A one-dimensional cluster A₂BC with contact forces

The real line holds two bosons A of mass 1, one particle B of mass 1 and one particle C of mass 2. H = Σpᵢ²/2mᵢ + Σgᵢⱼδ(xᵢ − xⱼ) over six pairs (ħ = 1), where g(AA) = −4, g(AB) = −1, g(AC) = −1 and g(BC) = −1. Is A₂BC stable, and where is the bottom E of its spectrum?

Decimal bounds, including those on the margin of stability, are rounded outwards (lower ones down, upper ones up). Percentages come from the printed bounds.

A pair of reduced mass μ has the cusp exp(−κ|x|), with κ = −μg: κ(AA) = 4 × 1/2 = 2, κ(AB) = 1 × 1/2 = 1/2, κ(AC) = 1 × 2/3 = 2/3 and κ(BC) = 1 × 2/3 = 2/3. So A₂ is bound at −½ × 2 × 4 = −4, AB is bound at −½ × 1/2 × 1 = −1/4, AC is bound at −½ × 2/3 × 1 = −1/3 and BC is bound at −½ × 2/3 × 1 = −1/3.

Hall–Post: the internal kinetic energy is the sum of the pairs' relative ones with weights (mᵢ + mⱼ)/5, and each weight divides that pair's energy. That gives E ≥ −4/(2/5) − 2 × (1/4)/(2/5) − 2 × (1/3)/(3/5) − (1/3)/(3/5) = −155/12 ≥ −12.9167.

Barta: E is at least the least Hψ/ψ of any positive ψ. The product ψ of the six cusps cancels every δ, and decays in each gap at the rate a = Σκ of the pairs spanning it. With vᵢ = −∂ᵢ ln ψ/mᵢ, the six orderings up to reflection have
ordering | a | v | Hψ/ψ = −Σ½mv² | probability
AABC | 19/6, 7/3, 2 | −19/6, 5/6, 1/3, 1 | −361/72 − 25/72 − 1/18 − 1 = −77/12 | 0.1968
AACB | 19/6, 7/3, 5/3 | −19/6, 5/6, 1/3, 5/3 | −361/72 − 25/72 − 1/9 − 25/18 = −247/36 | 0.2362
ABAC | 19/6, 23/6, 2 | −19/6, −2/3, 11/6, 1 | −361/72 − 2/9 − 121/72 − 1 = −95/12 | 0.1198
ABCA | 19/6, 23/6, 19/6 | −19/6, −2/3, 1/3, 19/6 | −361/72 − 2/9 − 1/9 − 361/72 = −373/36 | 0.0757
ACAB | 19/6, 23/6, 5/3 | −19/6, −1/3, 13/6, 5/3 | −361/72 − 1/9 − 169/72 − 25/18 = −319/36 | 0.1438
BAAC | 5/3, 23/6, 2 | −5/3, −13/6, 11/6, 1 | −25/18 − 169/72 − 121/72 − 1 = −77/12 | 0.2277
The least value, in ABCA, proves E ≥ −373/36 ≥ −10.3612. The probabilities go as 1/Πa, and averaging with their unrounded values gives E ≤ −272/37 ≤ −7.3513.

The v need not be a gradient. Squaring ∂ᵢ + mᵢvᵢ proves E ≥ −max Σ½mv² whenever the separation speeds of two neighbours, before and after their exchange, add up to at least −2g: 8 for AA, 2 for AB, 2 for AC and 2 for BC. The optimum rounds to this, with v reversed and negated in mirror images.
ordering | v | Σ½mv²
AABC | −3.4, 0.6, 0.43, 1.18 | 7.44485
AACB | −3.33, 0.67, 0.47, 1.72 | 7.469
ABAC | −3.08, −0.73, 1.44, 1.18 | 7.43885
ABCA | −2.71, −0.64, 0.36, 2.62 | 7.43865
ACAB | −2.86, −0.37, 1.83, 1.76 | 7.44995
BAAC | −1.92, −2.27, 1.73, 1.24 | 7.4537
In AACB, for instance, AA has 2 × 4 = 8, AC has −0.2 + 2.2 = 2 with ACAB and CB has 1.25 + 0.75 = 2 with AABC. Hence E ≥ −7.469.

For an upper bound, let the rate in a gap depend freely on the two groups that it separates: a = 3.1 for A–ABC, 1.8 for B–A₂C, 2.3 for C–A₂B, 2.6 for A₂–BC and 3.9 for AB–AC.
ordering | probability | v | Σ½mv² | contacts Σga
AABC | 0.1839 | −3.1, 0.5, 0.3, 1.15 | 6.298 | −12.4 − 2.6 − 2.3 = −17.3
AACB | 0.2349 | −3.1, 0.5, 0.4, 1.8 | 6.710 | −12.4 − 2.6 − 1.8 = −16.8
ABAC | 0.1226 | −3.1, −0.8, 1.6, 1.15 | 7.728 | −3.1 − 3.9 − 2.3 = −9.3
ABCA | 0.0909 | −3.1, −0.8, 0.4, 3.1 | 10.09 | −3.1 − 3.9 − 3.1 = −10.1
ACAB | 0.1566 | −3.1, −0.4, 2.1, 1.8 | 8.790 | −3.1 − 3.9 − 1.8 = −8.8
BAAC | 0.2111 | −1.8, −2.1, 1.6, 1.15 | 6.428 | −1.8 − 15.6 − 2.3 = −19.7
The unrounded entries give E ≤ −7.3902, and sums of 3, 8 and 24 such functions, with identical particles told apart and then symmetrized, give −7.4040, −7.4167 and −7.4196 (0.71 s).

Against E ≤ −7.4196, relative gaps are 74% for Hall–Post, 40% for Barta and 0.43% for the unrounded v, whose bound is −7.4516 (10 ms). Uncertified, the optimum's multipliers (and the trial state) give probability 0.231 (0.232) to AACB, 0.197 (0.211) to BAAC and 0.167 (0.175) to AABC, the trial state's three likeliest orderings, while ⟨δ⟩ is 2.17 (2.16) for AA, 1.15 (1.14) for AB, 1.39 (1.38) for AC and 1.16 (1.17) for BC.

The same bound on the fragments gives thresholds of at least −5.4036 for B + A₂C, at least −5.0295 for C + A₂B, −13/3 for A₂ + BC, at least −1.2223 for A + ABC and −7/12 for AB + AC. So A₂BC is stable, by at least 2.0160, or about 27% of |E|.